Anharmonic zero-point energy of the trifluorosilyl radical

In dimensionless normal coordinates q ∈ ℝ⁶, without rotational and Coriolis terms, model the trifluorosilyl radical (SMILES F[Si](F)F) by H = Σωᵢ(pᵢ² + qᵢ²)/2 + V₃ + V₄ + 0.05Σqᵢ⁶, with pᵢ = −i∂ᵢ. In cm⁻¹, ω₁ = 941 (Si–F stretch), ω₂ = 941 (Si–F stretch), ω₃ = 816 (Si–F stretch), ω₄ = 398 (bend), ω₅ = 280 (bend) and ω₆ = 280 (bend), and

V₃ = −25q₁³ − 85(q₁²q₃ + q₂²q₃) + 74q₁q₂² + 24(q₁q₃q₅ + q₂q₃q₆) − 13q₁q₅² + 13(q₁q₆² + q₃q₅² + q₃q₆²) + 25q₂q₅q₆ − 20q₃³ − 22q₃²q₄ + 14q₅q₆²,
V₄ = 2(q₁⁴ + q₂⁴) + 3.9q₁²q₂² + 6.5(q₁²q₃² + q₂²q₃²) − 3.8(q₁²q₄² + q₂²q₄²) − 1.5(q₁²q₅² + q₂²q₆²) − 4.3(q₁²q₆² + q₂²q₅²) + 0.55q₃⁴ − 1.9q₃²q₄² − 1.7(q₃²q₅² + q₃²q₆²) + (q₄²q₅² + q₄²q₆²) + 0.66(q₅⁴ + q₆⁴) + 1.3q₅²q₆².

These are the leading terms, rounded, of a fit to B3LYP/def2-TZVPP gradients (dropping the other terms can break the symmetry), and the sextic wall is added by hand. Bound the lowest eigenvalue E. All claims are about this model, not about experiment.

Bounds, including any figure marked "at least", are rounded outwards (lower ones down, upper ones up), and the threshold for t is rounded up. Widths and percentages come from the printed numbers.

The wall is needed. Without it, the potential along q = t(0, 0, 1, 1, 0, 0) is 607t² − 42t³ − 1.35t⁴, negative beyond t = 10.8, so a wave packet moved out there has arbitrarily low energy.

The harmonic ground state has energy 1828, plus ¾(4 + 0.55 + 1.32) + ¼(3.9 + 13 − 7.6 − 3 − 8.6 − 1.9 − 3.4 + 2 + 1.3) = 3.3275 from V₄ and 0.5625 from the wall. So E ≤ 1831.89. At second order, V₃'s mean slopes lower this by 0.5²/1882 + 102²/1632 + 11²/796 + 7²/560 = 6.615, and its three-quantum states by 2.471 (0.669 from q₁²q₃). The result, 1822.804, is no bound.

For polynomials Wᵢ(q), ‖(∂ᵢ + Wᵢ)ψ‖² ≥ 0 says that pᵢ² ≥ ∂ᵢWᵢ − Wᵢ². So E ≥ L if the potential plus Σωᵢ(∂ᵢWᵢ − Wᵢ²)/2 − L is a sum of squares. A semidefinite program finds W and Gram matrices of sizes 50 and 34, which are then made exact and checked. The slack is the distance from L to the best upper bound, 1822.825, relative to the 9.07 by which the harmonic state lies above that.

terms in Wᵢ | coefficients | L | slack | time
linear | 24 | 1143.9 | 7490% | 1.2 s
linear, and qᵢ², qᵢ³ | 34 | 1591.2 | 2550% | 0.99 s
any quadratic (without qᵢ³) | 92 | 1775.2 | 525% | 1.1 s
cubic in qᵢ and one other mode | 132 | 1802.2 | 227% | 1.3 s
any cubic | 268 | 1822.32 | 5.6% | 4.2 s

Ritz's method gives E ≤ 1825.32 with up to 2 quanta (28 states), 1822.836 with up to 4 quanta (210 states), 1822.826 with up to 6 quanta (924 states) and 1822.825 with up to 10 quanta (8008 states).

The last certificate's largest terms are

W₁ ≈ 0.997q₁ − 0.061q₁q₃ − 0.027q₁² + 0.023q₂²
W₂ ≈ 0.997q₂ − 0.06q₂q₃ + 0.056q₁q₂ + 0.018q₅q₆
W₃ ≈ q₃ − 0.088 − 0.034q₂² − 0.033q₁²
W₄ ≈ 0.998q₄ − 0.019q₃² − 0.015 − 0.008q₁²q₄
W₅ ≈ 1.004q₅ + 0.02q₁q₃ − 0.019q₁q₅ + 0.018q₃q₅
W₆ ≈ 1.004q₆ + 0.033q₅q₆ + 0.021q₂q₃ + 0.018q₁q₆

To first order, −85q₁²q₃ calls for 2·(−85)/2698 = −0.063 as the coefficient of q₁q₃ in W₁; the optimum has −0.061. The dual program is a relaxation: it minimizes the energy over moments of q that obey just these inequalities. The next table gives the fall in L when one Wᵢ alone is kept linear, and uncertified moments for linear W / cubic W / the best Ritz state.

mode | loss | ⟨q⟩ | ⟨q²⟩ | ⟨q⁴⟩
1 (941) | 55 | −0.032 / 0.001 / 0.001 | 0.918 / 0.506 / 0.505 | 29.65 / 0.74 / 0.77
2 (941) | 76 | 0 | 0.927 / 0.506 / 0.505 | 45.24 / 0.74 / 0.77
3 (816) | 31 | 0.083 / 0.126 / 0.126 | 0.801 / 0.521 / 0.520 | 25.10 / 0.77 / 0.82
4 (398) | 0.17 | 0.055 / 0.029 / 0.029 | 0.872 / 0.506 / 0.505 | 26.47 / 0.77 / 0.77
5 (280) | 0.39 | 0.015 / −0.025 / −0.025 | 0.698 / 0.500 / 0.499 | 17.02 / 0.75 / 0.75
6 (280) | 0.31 | 0 | 0.690 / 0.500 / 0.499 | 20.80 / 0.75 / 0.75

Of the first row's slack, the second row (one-mode terms) removes 66%, and the fourth (those and pairs of modes) 97%. For this model of the trifluorosilyl radical, 1822.32 ≤ E ≤ 1822.825, a width of 0.028% of E. The harmonic value 1828 is too high by at least 5.1, and the second-order one is not excluded. With the wall raised from 0.05, the same methods give [1823.13, 1823.99] (width 0.86) at 0.15 and [1825.6, 1828.0] (width 2.4) at 0.5.

Gaps and ratios use the printed bounds unless stated. Intermediate decimals and uncertified values are each rounded from full precision. The final lower bound is the row 'any cubic', and needs its whole certificate, not just the terms printed.